Ground state of 8 particles with the Yukawa repulsion exp(−2r)/r in a 3D quartic trap

8 identical classical particles move in 3 dimensions, each with the energy U = ρ⁴/4 at distance ρ from the centre. Each of the 28 pairs adds v = exp(−2r)/r, with r the straight-line distance. Enclose the lowest energy E₀ over all configurations.

Bounds are rounded outwards (lower ones down, upper ones up). Gaps come from the printed bounds.

The tangent in r² at r = 1.35 gives v ≥ 0.14187 − 0.050534r² (rounded outwards). As Σ_pairs r² ≤ 8 Σρ², each particle is left with U − 0.404272ρ² ≥ −0.16344, and E₀ ≥ 2.664.

The best of 600 numerical descents (point group D4d), with its particles grouped by ρ, and with distances and energies from the unrounded positions:
particles | ρ | nearest r | ΣU | Σv within
8 | 0.926 | 1.089 | 1.469 | 1.720
The total, verified and rounded up, gives E₀ ≤ 3.189.

Let K(x, x′) = Σ_m K_m(ρ, ρ′) P_m(cos γ), with Legendre polynomials of the angle γ at the centre. If each K_m is a positive semidefinite form in a few functions of ρ, then Σ_ij K, with i = j included, is a sum of squares. Subtracting it and sharing the one-body terms among the pairs gives E₀ ≥ 28 min [v − 2K(x, x′) + W(x) + W(x′)] with W = [U − K(x, x)]/7. With functions adapted to the trial configuration above, a semidefinite program picks K at sampled positions, and the minimum is then bounded rigorously on small cells, and far out by the growth of U. Its dual, the relaxed optimum, is a pair distribution that no configuration need have. The table gives its (uncertified) particle count and mean ρ. Gaps are relative to 8a|v′(a)| = 2.64, with a = 1.09 the median nearest distance.
functions for m = 0, 1, … | relaxed optimum | lower bound | gap | seconds
3 1 | 8 at 0.89 | 2.665 | 20% | 5.1
3 1 1 1 | 8 at 0.91 | 3.068 | 4.6% | 5.7
4 2 2 1 1 | 8 at 0.92 | 3.165 | 0.91% | 9.1
4 3 2 2 1 1 1 | 8 at 0.92 | 3.165 | 0.91% | 5.6
5 3 3 3 2 2 1 1 1 | 8 at 0.93 | 3.170 | 0.72% | 8.0

A harmonic costs nothing on a thin shell where its own sum vanishes. On the trial's largest row, the unrounded angles give Σ_ij P_m(cos γ) = 0, 0.09, 0, 8.54, 22.22, 4.41, 4.15, 1.82 for m = 1 to 8. Of the best kernel's gap of 0.019 (with shares from unrounded values), 69% is the trial's Σ_ij K, led by m = 7 (45%) and m = 2 (24%). Passing from sampled positions to whole cells loses 2%, and the rest is pairs above the minimum.

In all, 3.170 ≤ E₀ ≤ 3.189, a gap of 0.72% against the tangent's 20%.